Handy–Bessis bounds for the potential −0.3x⁶ − 0.25x⁴ + 2.4x² on −2 < x < 2

A particle is held in −2 < x < 2 by hard walls, where ψ = 0. It has H = ½p² + V, with V = −0.3x⁶ − 0.25x⁴ + 2.4x² and ħ = m = 1. V has a local minimum of 0 at x = 0; local maxima of 2.05 at x ≈ ±1.17. Bound the lowest level, E₀.

Bounds, including derived ones, are rounded outwards (lower ones down, upper ones up). Widths and widening factors come from the printed numbers.

The lowest state has no node, so μₜ = ∫xᵗψ dx are the moments of a positive measure. For a test function h, (H − E)h = R with
  R = −0.5h″ + (−0.3x⁶ − 0.25x⁴ + 2.4x² − E)h.
At E = E₀, ∫Rψ dx = −σh(−2) − σh(2), where σ = 0.5|ψ′| at x = 2. Taking h = xᵗ for even t gives
  −0.3μₜ₊₆ − 0.25μₜ₊₄ + 2.4μₜ₊₂ − Eμₜ − 0.5t(t − 1)μₜ₋₂ + 2σ·2ᵗ = 0
With μ₀ = 1, in terms of E, μ₂, μ₄ and μ₆,
  σ = 0.5E − 1.2μ₂ + 0.125μ₄ + 0.15μ₆
  μ₈ = (−20 + 80E − 192μ₂ − 20Eμ₂ + 68μ₄ + 19μ₆)/6
  μ₁₀ = (100 + 1520E − 4368μ₂ + 100Eμ₂ + 140μ₄ − 120Eμ₄ + 769μ₆)/36
  μ₁₂ = (−6260 + 61520E − 144048μ₂ − 6260Eμ₂ + 19604μ₄ + 600Eμ₄ + 15451μ₆ − 720Eμ₆)/216
  μ₁₄ = (60100 + 1250480E − 57600E² − 3191952μ₂ + 198340Eμ₂ + 14400E²μ₂ + 218780μ₄ − 86520Eμ₄ + 355033μ₆ − 10080Eμ₆)/1296

Their Hankel matrix must be positive, also when weighted by 4 − x². For instance,
  μ₄μ₈ − μ₆² = (−20μ₄ + 80Eμ₄ − 192μ₂μ₄ − 20Eμ₂μ₄ + 68μ₄² + 19μ₄μ₆ − 6μ₆²)/6 ≥ 0
Where that fails, some h has R > 0 and is not negative at a wall, which the integral above forbids at E₀. At E = 0.7,
  h = −x⁶ + 6x⁴ − 12x² + 16.6
  h″ = −30x⁴ + 72x² − 24
  R = 0.3x¹² − 1.55x¹⁰ − 0.3x⁸ + 13.12x⁶ − 22.15x⁴ + 12.24x² + 0.38
R is positive for −2 < x < 2, with minimum 0.38 at x = 0. As h > 0 too, the local energy E + R/h exceeds E, and E₀ > 0.7 (Barta).
At E = 0.938,
  h = x¹² − 13.06x¹⁰ + 76.2x⁸ − 299.6x⁶ + 816x⁴ − 1401x² + 1492.75
  h″ = 132x¹⁰ − 1175.4x⁸ + 4267.2x⁶ − 8988x⁴ + 9792x² − 2802
  R = −0.3x¹⁸ + 3.668x¹⁶ − 17.195x¹⁴ + 38.548x¹² − 40.76972x¹⁰ + 13.4844x⁸ + 8.2498x⁶ − 6.9955x⁴ + 0.738x² + 0.8005
R is positive for −2 < x < 2, with minimum 0.091 at x ≈ ±1.11. Also h > 0, so E₀ > 0.938.
At E = 1.05,
  h = −x⁸ + 10x⁶ − 38x⁴ + 75x² − 75
  h″ = −56x⁶ + 300x⁴ − 456x² + 150
  R = 0.3x¹⁴ − 2.75x¹² + 6.5x¹⁰ + 12.05x⁸ − 69.95x⁶ + 88.65x⁴ − 30.75x² + 3.75
R is positive for −2 < x < 2, with minimum 0.30 at x ≈ ±1.44. Here h(2) = 1, and h changes sign at x ≈ ±1.84. Kept only where h < 0, so that hR < 0, the test function is a trial state of energy below E, so E₀ < 1.05.
At E = 0.9408,
  h = −x¹² + 13x¹⁰ − 75.7x⁸ + 296.7x⁶ − 805.5x⁴ + 1383.2x² − 1470.3
  h″ = −132x¹⁰ + 1170x⁸ − 4239.2x⁶ + 8901x⁴ − 9666x² + 2766.4
  R = 0.3x¹⁸ − 3.65x¹⁶ + 17.06x¹⁴ − 37.9442x¹² + 39.5646x¹⁰ − 15.28644x⁸ + 2.55464x⁶ − 5.4306x⁴ + 2.96544x² + 0.05824
R is positive for −2 < x < 2, with minimum 0.025 at x ≈ ±0.899. Here h(2) = 0.1, and h changes sign just inside the walls, so E₀ < 0.9408.
The table has the best bounds found as more moments are used, each with an exactly checked h. Diagonalization guides the search for E. The interval's width is relative to the first excitation energy, E₁ − E₀ ≈ 1.32.

moments up to | largest parity block | E₀ | width | seconds
x⁶ | 2 | ≥ −13.70 | — | 0.05
x⁸ | 3 | ≥ −6.44 | — | 0.04
x¹⁰ | 3 | [−0.44, 1.93] | 1.8 | 0.04
x¹² | 4 | [0.78, 1.52] | 0.56 | 0.04
x¹⁴ | 4 | [0.87, 1.02] | 0.11 | 0.04
x¹⁶ | 5 | [0.894, 0.989] | 0.072 | 0.04
x²⁰ | 6 | [0.9387, 0.9404] | 0.0013 | 0.05
x²⁴ | 7 | [0.93960, 0.94004] | 3.3×10⁻⁴ | 0.06
x²⁸ | 8 | [0.939835, 0.939852] | 1.3×10⁻⁵ | 0.1
x³² | 9 | [0.93984150, 0.93984213] | 4.8×10⁻⁷ | 0.1
x⁴⁰ | 11 | [0.93984179, 0.93984180] | 7.6×10⁻⁹ | 0.2

With moments up to x¹⁶: leaving out the matrix weighted by 4 − x² widens the interval to [0.893, 1.02], by a factor of 1.3.

E₀ is concave in the coefficient of x⁶ in V, with slope ⟨x⁶⟩. The same method gives E₀ ≥ 0.9311797 at −0.31 and E₀ ≥ 0.9477406 at −0.29. The chords to E₀ ≤ 0.93984180 at −0.3 put ⟨x⁶⟩ in [0.789, 0.867], and diagonalization gives 0.826.

Let E* be the lowest level for odd states. With test functions x h, and now μₜ = ∫xᵗ x ψ dx and σ = 0.5x |ψ′| at x = 2,
  R = −0.5h″ − x⁻¹h′ + (−0.3x⁶ − 0.25x⁴ + 2.4x² − E)h
  −0.3μₜ₊₆ − 0.25μₜ₊₄ + 2.4μₜ₊₂ − Eμₜ − 0.5t(t + 1)μₜ₋₂ + 2σ·2ᵗ = 0
  σ = 0.5E − 1.2μ₂ + 0.125μ₄ + 0.15μ₆
  μ₈ = (−60 + 80E − 192μ₂ − 20Eμ₂ + 68μ₄ + 19μ₆)/6
  μ₁₀ = (300 + 1520E − 4848μ₂ + 100Eμ₂ + 140μ₄ − 120Eμ₄ + 769μ₆)/36
At E = 2.23,
  h = x¹² − 11.5x¹⁰ + 63x⁸ − 270x⁶ + 798x⁴ − 1482x² + 1992.2
  h′ = 12x¹¹ − 115x⁹ + 504x⁷ − 1620x⁵ + 3192x³ − 2964x
  h″ = 132x¹⁰ − 1035x⁸ + 3528x⁶ − 8100x⁴ + 9576x² − 2964
  R = −0.3x¹⁸ + 3.2x¹⁶ − 13.625x¹⁴ + 35.42x¹² − 73.055x¹⁰ + 89.11x⁸ + 22.14x⁶ − 164.39x⁴ + 106.14x² + 3.394
R is positive for −2 < x < 2, with minimum 0.68 at x ≈ ±1.64. Also h > 0, so E* > 2.23.
At E = 2.27,
  h = −x¹² + 11.4x¹⁰ − 62x⁸ + 262x⁶ − 767.6x⁴ + 1427x² − 1899.8
  h′ = −12x¹¹ + 114x⁹ − 496x⁷ + 1572x⁵ − 3070.4x³ + 2854x
  h″ = −132x¹⁰ + 1026x⁸ − 3472x⁶ + 7860x⁴ − 9211.2x² + 2854
  R = 0.3x¹⁸ − 3.17x¹⁶ + 13.35x¹⁴ − 33.47x¹² + 68.102x¹⁰ − 93.66x⁸ + 8.21x⁶ + 140.202x⁴ − 122.81x² + 31.546
R is positive for −2 < x < 2, with minimum 0.77 at x ≈ ±1.47. Here h(2) = 0.2, and h changes sign just inside the walls, so E* < 2.27.
Moments up to x⁴⁰ put E* in [2.25733805, 2.25733806], and E* − E₀ in [1.31749625, 1.31749627].